Freezing one spin at a time: a lower bound for a ring of 15 sites in the attractive Hubbard model

The 15 sites have one orbital each, and the 15 bonds are 1–2–…–15 and 1–15. The Hamiltonian is H = −t Σ hᵢⱼ + U Σ nᵢ↑nᵢ↓, where hᵢⱼ = Σσ (c†ᵢσ cⱼσ + h.c.) hops along a bond. Here t = 1 and U = −2, so energies are in units of t.

We bound E₀, the lowest energy of this finite lattice model with eight electrons, from below using only 15×15 matrices.

Bounds are rounded outwards (lower ones down, upper ones up), unless marked “about”. Percentages come from the printed numbers.

The one-electron levels are −2, −1.827 (twice), −1.338 (twice), −0.618 (twice), 0.209 (twice), 1 (twice), 1.618 (twice) and 1.956 (twice), so eight free electrons leave an open shell, with two in the two orbitals at −1.338. Minimizing the one-body part and the interaction separately gives about −21.98. From above, the best determinant found gives −16.247 and a matrix-product state of bond dimension 200 gives E₀ ≤ −17.144, a correlation energy of 0.897.

Every multiplet has a state with four electrons of each spin. Write H = H↑ + H↓, where H↑ has the up spins' one-body terms and half of the interaction. The down electrons don't move in H↑ (a Falicov–Kimball model), so its minimum is found by freezing them on four sites, lowering those by 1, and filling the lowest four levels. H↓ has the same minimum. There are 1,365 patterns, in 56 symmetry classes, and all were bounded in interval arithmetic in <0.01 s. These are the lowest eight and the highest two. A bond is cut if just one of its ends holds a frozen electron.

frozen on | equivalent patterns | bonds cut | moving electrons there | energy ≥
{1, 4, 8, 12} | 15 | 8 | 2.15 | −8.7109
{1, 4, 8, 11} | 15 | 8 | 2.15 | −8.6859
{1, 4, 7, 11} | 30 | 8 | 2.16 | −8.6770
{1, 4, 7, 10} | 15 | 8 | 2.17 | −8.6322
{1, 3, 7, 11} | 30 | 8 | 2.10 | −8.6273
{1, 5, 7, 11} | 15 | 8 | 2.12 | −8.6133
{1, 3, 8, 11} | 15 | 8 | 2.09 | −8.6123
{1, 4, 5, 8} | 15 | 6 | 1.92 | −8.6087
{1, 3, 6, 8} | 15 | 8 | 2.00 | −8.4348
{1, 2, 3, 5} | 30 | 4 | 1.81 | −8.4257

With {1, 4, 8, 12} frozen, the filled levels are −2.362, −2.228, −2.187 and −1.933, and the next is −1.360. No pattern cuts more than its eight bonds. Before rounding, the filled levels add up to the table's first energy, so E₀ ≥ 2×(−8.7109) = −17.4218. That closes 94% of the distance from −21.98 to the upper bound and leaves 31% of the correlation energy. A term Σ wᵢ(nᵢ↑ − nᵢ↓) can be moved from one half to the other, but all sites are equivalent and the bound is concave in w, so that gains nothing. For other U and electron numbers N the same steps give:

U | N | a lowest pattern at w = 0 | bonds cut | E₀ ≥ | E₀ ≤ (determinant)
−4 | 8 | {1, 4, 8, 12} | 8 | −22.528 | −20.133
0.5 | 8 | {1, 4, 8, 12} | 8 | −13.604 | −13.484
2 | 8 | {1, 2, 5, 6} | 4 | −12.858 | −11.984
4 | 8 | {1, 2, 3, 4} | 2 | −12.556 | −10.381
8 | 8 | {1, 2, 3, 4} | 2 | −12.380 | −9.357
16 | 8 | {1, 2, 3, 4} | 2 | −12.276 | −9.357
−2 | 2 | {1} | 2 | −4.474 | −4.174
−2 | 4 | {1, 8} | 4 | −8.930 | −8.324
−2 | 6 | {1, 6, 11} | 6 | −13.325 | −12.508
−2 | 10 | {1, 4, 7, 10, 13} | 10 | −21.275 | −19.994
−2 | 12 | {1, 3, 6, 8, 11, 13} | 12 | −24.420 | −22.849
−2 | 14 | {1, 3, 5, 7, 9, 11, 13} | 14 | −27.236 | −25.666